Ground-state energy in 4 dimensions of matter with the Gaussian core exp(−2r²)

Identical classical particles lie in 4 dimensions at mean density 1, with the pair energy v(r) = exp(−2r²). Bound e₀, the infimum of the energy per particle e over all periodic configurations, with any cell and any number of particles in it.

Bounds are rounded outwards (lower ones down, upper ones up). Gaps come from the printed bounds, and shares of the slack are rounded so that they add up.

Write v = s + w with s ≥ 0 and ŵ ≥ 0. This Gaussian has v̂(0) = (π/2)² = 2.467, more than v(0) = 1, so take w = v and s = 0. Poisson summation gives
e = b + ½ Σ n s(r) + ½ Σ m ŵ(k),
where n is the mean number of partners at distance r, m ≥ 0 is the Bragg intensity at |k| > 0 (1 for each reciprocal vector of a lattice), and transforms use exp(−2πik·x). Both sums are nonnegative, as in Onsager's argument, so e₀ ≥ b = [ŵ(0) − w(0)]/2 ≈ (2.467401 − 1)/2, which rounds down to 0.733700.

Crystals, with the nonzero sum taken over all shells and its tail bounded:
crystal | first two r (n) | first two k (m) | ½ Σ m ŵ | e, at most
D₄ | 1.189 (24), 1.682 (24) | 1.189 (24), 1.682 (24) | 0.027602 | 0.76131
A₄* | 1.094 (10), 1.34 (20) | 1.156 (20), 1.636 (30) | 0.03363 | 0.76733
A₄ | 1.156 (20), 1.636 (30) | 1.094 (10), 1.34 (20) | 0.037211 | 0.77092
ℤ⁴ | 1 (8), 1.414 (24) | 1 (8), 1.414 (24) | 0.07253 | 0.80623

The sums can't both be small. For any radial Schwartz function g, Σ n g(r) − Σ m ĝ(k) = ĝ(0) − g(0), so g ≤ s and ĝ ≥ −ŵ give Cohn and Kumar's bound e₀ ≥ b + [ĝ(0) − g(0)]/2. One shell, the same in r and k, satisfies this identity for every cubic in x = πr² times e⁻ˣ if x² − 6x + 6 = 0 and n = m = eˣ/(x − 1). The larger root is x = 4.732, so r = 1.2273 and n = 30.42. A cubic can thus gain at most (30.42/2)(0 + 0.001459), which rounds up to 0.0222. With x = πr² and y = πk², the transform takes x, x², x³ times e⁻ˣ to 2 − y, 6 − 6y + y², 24 − 36y + 12y² − y³ times e⁻ʸ. So
g = (−0.164 − 0.0254x + 0.0327x² − 0.00424x³) e⁻ˣ has
ĝ = (−0.12036 − 0.01816y − 0.01818y² + 0.00424y³) e⁻ʸ.
Interval arithmetic proves both inequalities for this pair, which gains 0.02182: e₀ ≥ 0.7555.

Optimized polynomials, verified in the same way. Gaps are relative to the correlation energy, 0.4724, by which the upper bound undercuts the 1.2337 of uncorrelated particles. The shells (uncertified) are the first with a weight over 0.001 in the relaxed optimum, the cheapest n, m ≥ 0 that obey Poisson's formula to that degree. No configuration need have them.
degree | r (n) | k (m) | lower bound | gap | seconds
3 | 1.227 (30.4) | 1.227 (30.4) | 0.75589 | 1.1% | 0.06
7 | 1.206 (26.9), 1.938 (101) | 1.206 (26.9), 1.937 (101) | 0.75887 | 0.52% | 0.08
11 | 1.204 (26.5), 1.904 (83.1) | 1.204 (26.5), 1.904 (83.1) | 0.75916 | 0.46% | 0.1
19 | 1.204 (26.4), 1.891 (76.1) | 1.204 (26.4), 1.891 (76.1) | 0.75925 | 0.44% | 0.1
31 | 1.204 (26.4), 1.89 (75.7) | 1.204 (26.4), 1.89 (75.7) | 0.75926 | 0.43% | 0.2
So 0.75926 ≤ e₀ ≤ 0.76131.

On the D₄ crystal, the slack n (s − g)/2 or m (ŵ + ĝ)/2 of the last g is shared as 3.2% at r = 1.189, 33.9% at r = 1.682, 6.3% at r = 2.06, 6.6% at k = 1.189, 42.5% at k = 1.682, 6.8% at k = 2.06 and 0.7% farther out.

With the g of degree 31, Σ n (s − g) is at most twice the gap of 0.00205 in any configuration at least as good as the best crystal here. For r ≤ 0.95, s − g ≥ 0.0043, so a particle averages at most 0.96 partners there, where an ideal gas has 4.0.